Is there a gap in the area-weighted Motzkin chain?

Each site of an infinite chain has the states |0⟩, |u⟩, |d⟩, and H = Σhᵢ, where hᵢ acts on 2 consecutive sites as P₁ + P₂ + P₃, with orthogonal projectors on
P₁: |0u⟩ − 2|u0⟩
P₂: |d0⟩ − 2|0d⟩
P₃: |00⟩ − 2|ud⟩
Bound Δ, the infimum of the positive spectrum over all finite defects and domain walls between zero-energy states.

All bounds are rounded outwards (lower ones down, upper ones up). The percentage width comes from the printed bounds.

The moves conserve the count N(u) − N(d). Up to period 3, the repeating patterns on which no term acts are u and d.

Upper bounds. H maps a finite defect in such patterns only to other shapes and positions of it, and any positive level among these is at least Δ (z is the Bloch phase per step, tried at ±1). A search of hundreds of defects for low levels gave this example:
- …uuu 0 uuu… only hops, in steps of 1. On it 5H = 5 − 2z − 2z⁻¹. At z = 1 this is 1/5.

On 3 sites, h₁+h₂ splits the strings on which it acts into connected classes:
000 0ud u0d ud0: [[2,−2,0,−2], [−2,5,−2,0], [0,−2,8,−2], [−2,0,−2,5]]/5, eigenvalues 0, 1 (×2), 2
00u 0u0 u00 uud udu (and 1 more with this spectrum): [[2,−2,0,0,−2], [−2,5,−2,0,0], [0,−2,5,−2,0], [0,0,−2,4,0], [−2,0,0,0,4]]/5, characteristic polynomial x(625x⁴ − 2500x³ + 3525x² − 2050x + 404), eigenvalues 0, 0.416, 0.863, 1.14, 1.58
0uu u0u uu0 (and 1 more with this spectrum): [[1,−2,0], [−2,5,−2], [0,−2,4]]/5, eigenvalues 0, 3/5, 7/5
0du d0u du0: [[4,−2,0], [−2,2,−2], [0,−2,4]]/5, eigenvalues 0, 4/5, 6/5

A short certificate, checked exactly, is M = 0.25{h₁,h₂} + 0.5{h₂,h₃} + 0.25{h₃,h₄} + 0.5{h₁,h₃} + 0.5{h₂,h₄} + {h₁,h₄} + ΣᵢΣ_P aᵢ(P) Pᵢ ≥ 0, where h = ΣP:
projector | a₁, a₂, a₃, a₄ | 1 − Σa
P₁ | 0.12, 0.37, 0.35, 0.09 | 0.07
P₂ | 0.1, 0.35, 0.35, 0.13 | 0.07
P₃ | 0.15, 0.32, 0.3, 0.16 | 0.07
The anticommutators have total weight 1 at each distance up to 3, as in H², and farther terms commute and have products ≥ 0. So the translates of M add up to at most H² − 0.07H, and Δ ≥ 0.07.

Lower bounds. Let εₘ be the least nonzero level of m consecutive terms with open ends. Terms more than 1 apart commute, so their products are ≥ 0, and ‖h‖ ≤ 1. Squaring the block and adding its translates, as Knabe did, then gives Δ ≥ (mεₘ − 1)/(m − 1). Gosset and Mozgunov's weights j(m + 1 − j) on the terms give (28/27)(ε₆ − 3/28) at m = 6. More flexibly, a semidefinite program makes Σᵢⱼhᵢhⱼ/(m − |i − j|) − γΣhᵢ/m + Y⊗1 − 1⊗Y ≥ 0 on the block, where Y acts on the excited states of m − 1 terms, within each class of strings that they connect. Over all translates Y cancels and only distant products are missing, so H² ≥ γH and Δ ≥ γ.
m | largest matrix | εₘ ≥ | in the class of | Knabe | Gosset–Mozgunov | unknowns in Y | γ | seconds
2 | 5 | 0.4158 | 00u | none | none | 3 | fails (≈ −0.15) | 0.02
3 | 12 | 0.2832 | 000u | none | none | 35 | 0.110 | 0.07
4 | 30 | 0.2275 | 0000u | none | 0.0327 | 300 | 0.129 | 0.2
5 | 76 | 0.1984 | 00000u | none | 0.0607 | 2394 | 0.132 | 5
6 | 196 | 0.1811 | 000000u | 0.0173 | 0.0766 | – | not run | 0.2

What mattered at m = 4. Each version of that inequality is limited by a worst block state (uncertified), whose products at distance 0, 1, … add up to about the best γ, in units of its energy. With Y = 0 it has 14, 36, 36, 14% of its energy on successive terms (averaged over degenerate states), whereas Y forces equal shares.
version | % of its energy in the leading parts of h | products by distance | γ
Y = 0 | P₁: 42, P₂: 42, P₃: 16 | 1.000, −1.049, 0.032, 0.001 | none
no products beyond distance 1 | P₁: 41, P₂: 41, P₃: 18 | 1.0000, −0.9416 | 0.0583
full | P₁: 43, P₂: 43, P₃: 14 | 1.000, −0.895, 0.024, 0.001 | 0.129

So 0.132 ≤ Δ ≤ 1/5, a width of 34% of the upper bound.